Borromean windows of ABCD and its parts, in soft-core wells

Particles move in the three-dimensional continuum at zero total momentum, with H = Σkᵢpᵢ² + gΣxᵢⱼ v(rᵢⱼ), p = −i∇ and v(r) = 1.5 exp(−(r/0.7)²) − exp(−r²). Here k = ħ²/2m is 1/10 for A, 1 for B, 1/5 for C and 1 for D, and x is 1 for AB, 0.23 for AC, 0.7 for AD, 0.55 for BC, 0 for BD and 0.87 for CD. For ABC, ABD, ACD, BCD and ABCD, numbered as written, bound the critical g above which H has negative spectrum. Which can be bound while none of their parts is?

Bounds are rounded outwards (lower ones down, upper ones up), which can only narrow a proved window. The table's ratios come from the printed bounds, and are also rounded outwards.

Counting nodes at zero energy shows that p² + gv first binds at g₀ ∈ [7.2314, 7.2315]. So a pair binds at g₀(kᵢ + kⱼ)/x, which is in [7.954, 7.955] for AB, [9.432, 9.433] for AC, [11.363, 11.364] for AD, [15.777, 15.778] for BC and [9.974, 9.975] for CD.
If the kinetic energy T is at least Σaᵢⱼpᵢⱼ², with each pᵢⱼ conjugate to rᵢⱼ, then H ≥ 0 for g ≤ g₀ min(a/x). The naive shares (kᵢ + kⱼ)/(number of bodies − 1) drop each pair's overall motion, and Hall and Post's (kᵢ + kⱼ)(mᵢ + mⱼ)/Σm do not. Better still, take a simplex with squared edges Dᵢⱼ, put (Dⱼₗ − Dᵢₗ)/2Dᵢⱼ of each spectator's pₗ into pᵢⱼ, match T whenever pᵢ = −pⱼ and the rest vanish, and tune D until a is nearly proportional to x. Shares and their equations are exact rationals, used unrounded, and decimals of a/x are rounded down. In the other direction, a trial state has negative energy above g = ⟨T⟩/⟨−Σxv⟩.

ABC. For AB, AC and BC, the naive a/x = (11/20, 15/23, 12/11) gives 3.977, and Hall and Post's (0.7562, 1.222, 9/11) gives 5.468. Edges D₁₂ = 53, D₁₃ = 35 and D₂₃ = 69 give p₁₂ = (p₁ − p₂)/2 + (17/53)p₃, p₁₃ = (p₁ − p₃)/2 + (8/35)p₂ and p₂₃ = (p₂ − p₃)/2 − (3/23)p₁. Matching needs
a₁₂ + 0.0737 a₁₃ + 0.3974 a₂₃ ≈ 1.1
0.0321 a₁₂ + a₁₃ + 0.1366 a₂₃ ≈ 0.3
0.6736 a₁₂ + 0.5308 a₁₃ + a₂₃ ≈ 1.2
so T ≈ 0.8891 p₁₂² + 0.2041 p₁₃² + 0.4927 p₂₃². Now a/x ≥ (0.8891, 0.8875, 0.8957), and nothing binds up to 6.417.

ABD. For AB and AD, the naive a/x = (11/20, 11/14) gives 3.977, and Hall and Post's (1.008, 1.440) gives 7.289. Better, D's motion relative to AB has the kinetic coefficient 12/11, which its own pairs can share, and that holds them unbound up to g₀ × (12/11)/0.7 ≥ 11.269. So AB's bound, 7.954, applies to ABD too.

ACD. For AC, AD and CD, the naive a/x = (15/23, 11/14, 20/29) gives 4.716, and Hall and Post's (1.222, 1.080, 15/29) gives only 3.740. Edges D₁₂ = 42, D₁₃ = 81 and D₂₃ = 83 give p₁₂ = (p₁ − p₂)/2 + (1/42)p₃, p₁₃ = (p₁ − p₃)/2 + (41/162)p₂ and p₂₃ = (p₂ − p₃)/2 + (39/166)p₁. Matching needs
a₁₂ + 0.0610 a₁₃ + 0.0703 a₂₃ ≈ 0.3
0.2268 a₁₂ + a₁₃ + 0.5401 a₂₃ ≈ 1.1
0.2744 a₁₂ + 0.5671 a₁₃ + a₂₃ ≈ 1.2
so T ≈ 0.2064 p₁₂² + 0.6280 p₁₃² + 0.7872 p₂₃². Now a/x ≥ (0.8974, 0.8971, 0.9048), and nothing binds up to 6.487.

BCD. For BC and CD, the naive a/x = (12/11, 20/29) gives 4.987, and Hall and Post's (1.870, 1.182) gives 8.547. Better, B's motion relative to CD has the kinetic coefficient 7/6, which its own pairs can share, and that holds them unbound up to g₀ × (7/6)/0.55 ≥ 15.339. So CD's bound, 9.974, applies to BCD too.

ABCD. For AB, AC, AD, BC and CD, the naive a/x = (11/30, 10/23, 11/21, 8/11, 0.4597) gives 2.651, and Hall and Post's (0.7117, 1.150, 1.016, 0.7700, 0.4868) gives 3.520. Edges D₁₂ = 138, D₁₃ = 67, D₁₄ = 168, D₂₃ = 165, D₂₄ = 279 and D₃₄ = 174 give p₁₂ = (p₁ − p₂)/2 + (49/138)p₃ + (37/92)p₄, p₁₃ = (p₁ − p₃)/2 + (27/134)p₂ + (3/67)p₄, p₁₄ = (p₁ − p₄)/2 + (47/112)p₂ + (107/336)p₃, p₂₃ = (p₂ − p₃)/2 − (71/330)p₁ − (7/22)p₄, p₂₄ = (p₂ − p₄)/2 + (5/93)p₁ + (1/62)p₃ and p₃₄ = (p₃ − p₄)/2 + (101/348)p₁ + (19/58)p₂. Matching needs
a₁₂ + 0.0891 a₁₃ + 0.0065 a₁₄ + 0.5114 a₂₃ + 0.1991 a₂₄ + 0.0014 a₃₄ ≈ 1.1
0.0210 a₁₂ + a₁₃ + 0.0330 a₁₄ + 0.0811 a₂₃ + 0.0014 a₂₄ + 0.0440 a₃₄ ≈ 0.3
0.0096 a₁₂ + 0.2072 a₁₃ + a₁₄ + 0.0106 a₂₃ + 0.3067 a₂₄ + 0.6245 a₃₄ ≈ 1.1
0.7311 a₁₂ + 0.4921 a₁₃ + 0.0102 a₁₄ + a₂₃ + 0.2341 a₂₄ + 0.0297 a₃₄ ≈ 1.2
0.8139 a₁₂ + 0.0246 a₁₃ + 0.8457 a₁₄ + 0.6694 a₂₃ + a₂₄ + 0.6849 a₃₄ ≈ 2
0.0022 a₁₂ + 0.2968 a₁₃ + 0.6699 a₁₄ + 0.0331 a₂₃ + 0.2664 a₂₄ + a₃₄ ≈ 1.2
so T ≈ 0.8415 p₁₂² + 0.1933 p₁₃² + 0.5911 p₁₄² + 0.4613 p₂₃² + 0.002367 p₂₄² + 0.7289 p₃₄². Now a/x ≥ (0.8415, 0.8405, 0.8443, 0.8387, 0.8378), and nothing binds up to 6.058.

Sums of correlated Gaussians (their number and time in brackets) give upper bounds. A cluster also has negative spectrum once any part of it does, which gives the better upper bound 7.955 for ABD (from AB) and 9.975 for BCD (from CD). The last column is the critical g relative to the g at which one of the cluster's pairs first binds, so it is at most 1.
cluster | critical g ≥ | ≤, small basis | ≤, large basis | ratio
ABC | 6.417 | 7.760 (8, 0.1 s) | 7.571 (32, 0.5 s) | [0.806, 0.952]
ABD | 7.954 | 8.020 (8, 0.09 s) | 7.976 (32, 0.6 s) | [0.999, 1.000]
ACD | 6.487 | 7.993 (8, 0.1 s) | 7.797 (32, 0.6 s) | [0.687, 0.827]
BCD | 9.974 | 10.077 (8, 0.09 s) | 9.989 (32, 0.8 s) | [0.999, 1.000]
ABCD | 6.058 | 7.618 (10, 0.2 s) | 7.326 (48, 1.8 s) | [0.761, 0.922]
ABC is bound with no bound part for 7.571 < g ≤ 7.954. ABD has exactly the critical g of AB, and so no window. ACD is bound with no bound part for 7.797 < g ≤ 9.432. BCD has exactly the critical g of CD, and so no window. ABCD has negative spectrum before any pair does, but ABC is only excluded up to 6.417, so which of them binds first is undecided.